From D towards DQG, one inequality at a time: BeS⁻ at 2.6 Å, (7e, 7o)

The bond is stretched from 1.82 to 2.6 Å. H is the Coulomb Hamiltonian of 7 electrons in the 7 natural orbitals of a ²A₁ CASSCF/def2-TZVP solution, with 7 inner orbitals (5 a₁, 1 b₁, 1 b₂) kept full. This finite model is defined by its integrals in double precision, and its lower bounds say nothing about the continuum.

Orbitals (C2v labels; main atomic weights):
1 (b₁), 2 (b₂): S 3pπ
3 (a₁): σ; S 3p 52%, Be 2s 44%
4 (a₁): mixed σ; Be 2s 42%, Be 2p 29%
5 (a₁): σ*; Be 2p 63%, S 3p 19%
6 (b₁), 7 (b₂): Be 2pπ

The determinant Φ with occupations |2221000⟩ and unpaired spins up lies at −412.1123 hartree. E is H's lowest doublet eigenvalue, in millihartree (mEh) from there, and −E will be called the correlation energy. Starting from the D lower bound, how much does each short violated inequality of type Q or G buy?

Energy bounds are rounded outwards (lower ones down, upper ones up). The gaps and percentages that follow come from the printed numbers.

⟨H⟩ is linear in the one- and two-electron density matrices (the moments), so its minimum under conditions that every state obeys is a lower bound, here certified in interval arithmetic. The minimizing moments are called the optimum. With annihilators a, occupations n = a†a and their total N, ⟨B†B⟩ ≥ 0 for any linear combination B of monomials aa (D), a†a† (Q) or a†a (G). With S_z = S = 1/2, the sum rules are ⟨X(N↑ − 4)⟩ = ⟨X(N↓ − 3)⟩ = ⟨XS₊⟩ = 0 for X = 1 or a†a.

Full CI (208 ²A₁ functions) gives a state Ψ with the leading weights |2221000⟩ 0.915, |2211100⟩ 0.016, |2201200⟩ 0.0095, |1121011⟩ 0.0079, |1211110⟩ 0.0077, |2111101⟩ 0.0077 and occupations 1.962, 1.962, 1.921, 1.008, 0.064, 0.042, 0.042. Ψ proves E ≤ −70.06 and is numerically exact, so a lower bound's gap to that is its own slack. D gives E ≥ −1635.6, a gap of 2235% of the correlation energy, and DQG gives E ≥ −77.01 (9.9%, in 0.2 s). Each step below finds a few monomials that expose a violation in the last optimum, imposes the condition on all their combinations (a small block of its matrix), and minimizes again. Progress is given as a share of the way from D to DQG. Moments are uncertified, and those of the D optimum include the occupations 0.007, 0.007, 2.820, 3.313, 0.844, 0.005, 0.005.

Step 1. The optimum violates G on orbitals 3 [σ] and 4 [mixed σ]. For B = a†₄↑a₃↑, B†B = n₃↑(1−n₄↑) = n₃↑ − n₃↑n₄↑ has the mean 0.016 in Ψ, but −2.909 in that optimum. Then E ≥ −1630.5, up by 5.1, and 0.3% of the way.

Step 2. The optimum violates Q on orbitals 3 [σ] and 4 [mixed σ]. Take B₁ = a†₃↓a†₄↑ and B₂ = a†₄↑a†₄↓.
rounded mean of | Ψ | after step 1
B₁†B₁ = (1−n₃↓)(1−n₄↑) = 1 − n₃↓ − n₄↑ + n₃↓n₄↑ | 0.012 | −0.148
B₂†B₂ = (1−n₄↑)(1−n₄↓) = 1 − n₄↑ − n₄↓ + n₄↑n₄↓ | 0.005 | −0.340
B₁†B₂ = (1 − n₄↑)a†₄↓a₃↓ | −0.002 | 1.456
The last column's −0.340 for B₂ is already impossible, and the cross term makes it worse. For B = B₁ − B₂, ⟨B†B⟩ = −0.148 − 0.340 − 2×1.456 = −3.400, against 0.021 in Ψ. Then E ≥ −1406.3, up by 224.2, and 15% of the way.

Step 3. The optimum violates G on orbitals 1 [S 3pπ] and 3 [σ]. For B = a†₃↑a₁↓, B†B = n₁↓(1−n₃↑) = n₁↓ − n₁↓n₃↑ has the mean 0.024 in Ψ, but −1.258 in that optimum. Then E ≥ −1406.2, up by 0.1, and 15% of the way.

Step 4. The optimum violates G on orbitals 2 [S 3pπ] and 3 [σ]. For B = a†₃↑a₂↓, B†B = n₂↓(1−n₃↑) = n₂↓ − n₂↓n₃↑ has the mean 0.024 in Ψ, but −2.397 in that optimum. Then E ≥ −1342.3, up by 63.9, and 19% of the way.

Step 5. The optimum violates G on orbitals 3 [σ] and 4 [mixed σ]. Take B₁ = a†₃↑a₄↑ and B₂ = a†₄↓a₃↓.
rounded mean of | Ψ | after step 4
B₁†B₁ = (1−n₃↑)n₄↑ = n₄↑ − n₃↑n₄↑ | 0.028 | −0.464
B₂†B₂ = n₃↓(1−n₄↓) = n₃↓ − n₃↓n₄↓ | 0.948 | −0.499
B₁†B₂ = a†₄↑a₃↑a†₄↓a₃↓ = a†₄↑a†₄↓a₃↓a₃↑ | −0.002 | −1.545
The last column's −0.499 for B₂ is already impossible, and the cross term makes it worse. For B = B₁ + B₂, ⟨B†B⟩ = −0.464 − 0.499 − 2×1.545 = −4.053, against 0.972 in Ψ. Then E ≥ −1227.0, up by 115.3, and 26% of the way.

Step 6. The optimum violates G on orbitals 1 [S 3pπ] and 3 [σ]. For B = a†₃↑a₁↑, B†B = n₁↑(1−n₃↑) = n₁↑ − n₁↑n₃↑ has the mean 0.026 in Ψ, but −0.700 in that optimum. Then E ≥ −1227.0, with no visible gain.

Step 7. The optimum violates G on orbitals 2 [S 3pπ] and 3 [σ]. For B = a†₃↑a₂↑, B†B = n₂↑(1−n₃↑) = n₂↑ − n₂↑n₃↑ has the mean 0.026 in Ψ, but −1.175 in that optimum. Then E ≥ −1215.6, up by 11.4, and 27% of the way.

Step 8. The optimum violates Q on orbitals 3 [σ] and 4 [mixed σ]. Take B₁ = a†₄↑a†₄↓ and B₂ = a†₃↑a†₄↓.
rounded mean of | Ψ | after step 7
B₁†B₁ = (1−n₄↑)(1−n₄↓) = 1 − n₄↑ − n₄↓ + n₄↑n₄↓ | 0.005 | 0.000
B₂†B₂ = (1−n₃↑)(1−n₄↓) = 1 − n₃↑ − n₄↓ + n₃↑n₄↓ | 0.025 | −0.064
B₁†B₂ = −(1 − n₄↓)a†₃↑a₄↑ | −0.007 | −0.767
The last column's −0.064 for B₂ is already impossible, and the cross term makes it worse. For B = B₁ + B₂, ⟨B†B⟩ = 0.000 − 0.064 − 2×0.767 = −1.598, against 0.016 in Ψ. Then E ≥ −1153.4, up by 62.2, and 31% of the way.

Step 9. The optimum violates G on orbitals 3 [σ] and 4 [mixed σ]. Take B₁ = a†₃↓a₄↑ and B₂ = a†₃↓a₃↑.
rounded mean of | Ψ | after step 8
B₁†B₁ = (1−n₃↓)n₄↑ = n₄↑ − n₃↓n₄↑ | 0.038 | −0.163
B₂†B₂ = n₃↑(1−n₃↓) = n₃↑ − n₃↑n₃↓ | 0.033 | −0.276
B₁†B₂ = (1 − n₃↓)a†₄↑a₃↑ | 0.008 | 0.707
The last column's −0.276 for B₂ is already impossible, and the cross term makes it worse. For B = B₁ − B₂, ⟨B†B⟩ = −0.163 − 0.276 − 2×0.707 = −1.853, against 0.055 in Ψ. Then E ≥ −1125.9, up by 27.5, and 33% of the way.

Step 10. The optimum violates G on orbitals 3 [σ] and 5 [σ*]. For B = a†₃↑a₅↑, B†B = (1−n₃↑)n₅↑ = n₅↑ − n₃↑n₅↑ has the mean 0.022 in Ψ, but −0.693 in that optimum. Then E ≥ −1118.8, up by 7.1, and 33% of the way.

Some later steps, taken in the same way:
step | type | the block's lowest eigenvalue | E ≥ | of the way | gap over −E
15 | Q | −0.29 | −1064.9 | 37% | 1420%
20 | G | −0.41 | −1037.5 | 38% | 1381%
30 | G | −0.43 | −1009.7 | 40% | 1341%
40 | Q | −0.33 | −969.8 | 43% | 1284%

At step 10, withdrawing the block of step 1, 2, 3, 4, 5, 6, 7, 8, 9 or 10 would cost under 0.1, 227.4, 1.7, 1.7, 55.0, 16.6, 16.6, 91.2, 27.6 or 7.1 mEh. After step 40, the whole matrices still have an eigenvalue of −0.53 in Q and −2.7 in G.